Bounds from concavity in the spinless t–V model on a two-dimensional net with triangles, 8-rings and four sites per cell at n = 1/2

Spinless fermions move on an infinite two-dimensional lattice with sites A, B, C and D in each cell. Each cell's bonds, with the far end's cell offset in brackets, are of four types:
  α: A–B, C–B(1,1)
  β: A–C
  γ: B–D, B–D(0,1)
  δ: B–B(0,1)
Coordination numbers are 2 for A, C and D, and 6 for B.

  H = Σ_bonds [−t T_ij + V q_i q_j],

with T_ij = c†_i c_j + h.c. and q_i = n_i − ½. Here t = 1 and V = 2. There are n = 1/2 fermions per site, or 2 per cell, and e is the ground-state energy per site. What do energy bounds at other values of V prove about w = ⟨∂H/∂V⟩ per site, in any ground state at V = 2?

Bounds on e and w are rounded outwards (lower ones down, upper ones up). Gaps come from the printed numbers.

Here w = 0.5⟨q_i q_j on α bonds⟩ + 0.25⟨q_i q_j on β bonds⟩ + 0.5⟨q_i q_j on γ bonds⟩ + 0.25⟨q_i q_j on δ bonds⟩, averaged over equivalent terms. The ground state at V = 2 is a trial state at any other V, so e(V) ≤ e(2) + (V − 2)w. A lower bound at a larger V therefore limits w from below, and one at a smaller V from above.

Lower bounds come from Anderson's argument. In a symmetry-averaged state equivalent terms have equal means, so one cell of H − μ Σ q_i has the same mean as any cluster operator h with the same total coefficient for each type of term. That mean is at least the lowest level of h over all particle numbers. The equivalent sites are A ~ C. The coefficients are optimized on the sites A00 B00 C00 B01 D01 B11, and then on A00 C00 A01 C01 B10 A11 B11 D11 A12 B12 D12 B13 D13, there with T_ij and q_i q_j allowed on further pairs, in 5 s a point. Sites are named by position, so B10 is site B of cell (1,0). Upper bounds are from mean-field states or strips in matrix-product states of bond dimension up to 64. The gap between the two is given relative to the energy that the upper bound gains over uncorrelated sites, filled at random. These have energy 0.

At V = 2, with sites numbered from 1 as listed, the coefficients on six sites, at μ = 0.41, round to
  h = −1.71 T_12 − 0.29 T_36 − T_13 − 1.74 T_25 − 0.26 T_45 − T_24 + 3.63 q_1 q_2 + 0.37 q_3 q_6 + 2 q_1 q_3 + 1.91 q_2 q_5 + 2.09 q_4 q_5 + 2 q_2 q_4 − 0.41 q_1 − 0.41 q_3 − 0.48 q_2 − 0.13 q_4 + 0.2 q_6 − 0.41 q_5.
With 0, 1, 2, … fermions the lowest levels are about 3.82, −2.51, −4.701, −4.704, −4.49, −3.20, 2.18. The proved minimum gives e ≥ −4.7040/4 = −1.176. A separate certificate, not shown, has less rounded coefficients, and its own minimum over all particle numbers gives −1.175.

At V = 4, the coefficients on six sites, at μ = 0.57, round to
  h = −1.57 T_12 − 0.43 T_36 − T_13 − 1.76 T_25 − 0.24 T_45 − T_24 + 6.67 q_1 q_2 + 1.33 q_3 q_6 + 4 q_1 q_3 + 4.53 q_2 q_5 + 3.47 q_4 q_5 + 4 q_2 q_4 − 0.51 q_1 − 0.63 q_3 − 0.48 q_2 − 0.19 q_4 + 0.1 q_6 − 0.57 q_5.
The levels are about 7.14, −2.45, −6.00, −6.111, −6.03, −3.72, 4.86. The proved minimum gives e ≥ −6.1112/4 ≥ −1.528.

The table's other lower bounds, including all those on 13 sites, come from separate certificates that are not shown. Unless stated otherwise, what follows uses the better lower bound in each row.
V | lower bound, 6 sites | lower bound, 13 sites | upper bound | gap
0 | −0.878 | −0.743 | – | –
0.5 | −0.946 | −0.799 | – | –
1 | −1.018 | −0.861 | −0.820 | 5.0%
1.5 | −1.095 | −0.928 | – | –
2 | −1.175 | −1.001 | −0.925 | 8.2%
3 | −1.346 | −1.162 | – | –
4 | −1.528 | −1.342 | −1.265 | 6.1%
6 | −1.918 | −1.748 | – | –
8 | −2.340 | −2.192 | – | –

The chords from V = 2 are:
  to 0: w ≤ (−0.925 + 0.743)/2 ≤ −0.091
  to 0.5: w ≤ (−0.925 + 0.799)/1.5 ≤ −0.084
  to 1: w ≤ (−0.925 + 0.861) ≤ −0.064
  to 1.5: w ≤ (−0.925 + 0.928)/0.5 ≤ 0.006
  to 3: w ≥ (−1.162 + 0.925) ≥ −0.237
  to 4: w ≥ (−1.342 + 0.925)/2 ≥ −0.209
  to 6: w ≥ (−1.748 + 0.925)/4 ≥ −0.206
  to 8: w ≥ (−2.192 + 0.925)/6 ≥ −0.212
So −0.206 ≤ w ≤ −0.091, from V = 6 and 0. The trial state has −0.107 (uncertified). With six sites the range is −0.236 to −0.023. The short chord to 3 is not the best, and over so small a step the gap 0.076 amounts to 0.076 in w.

At V = 1 the best chords go to 3 and 0: w ≥ (−1.162 + 0.820)/2 ≥ −0.171 and w ≤ (−0.820 + 0.743) ≤ −0.077, against −0.104 in the trial state.
At V = 4 the best chords go to 8 and 1.5: w ≥ (−2.192 + 1.265)/4 ≥ −0.232 and w ≤ (−1.265 + 0.928)/2.5 ≤ −0.134, against −0.199 in the trial state.
These two ranges overlap, so they do not prove that w changes at all. Concavity also fills in the table: e(2.5) is at least the average of −1.001 and −1.162, so at least −1.082, and at most −0.925 + 0.5 × (−0.091) ≤ −0.970.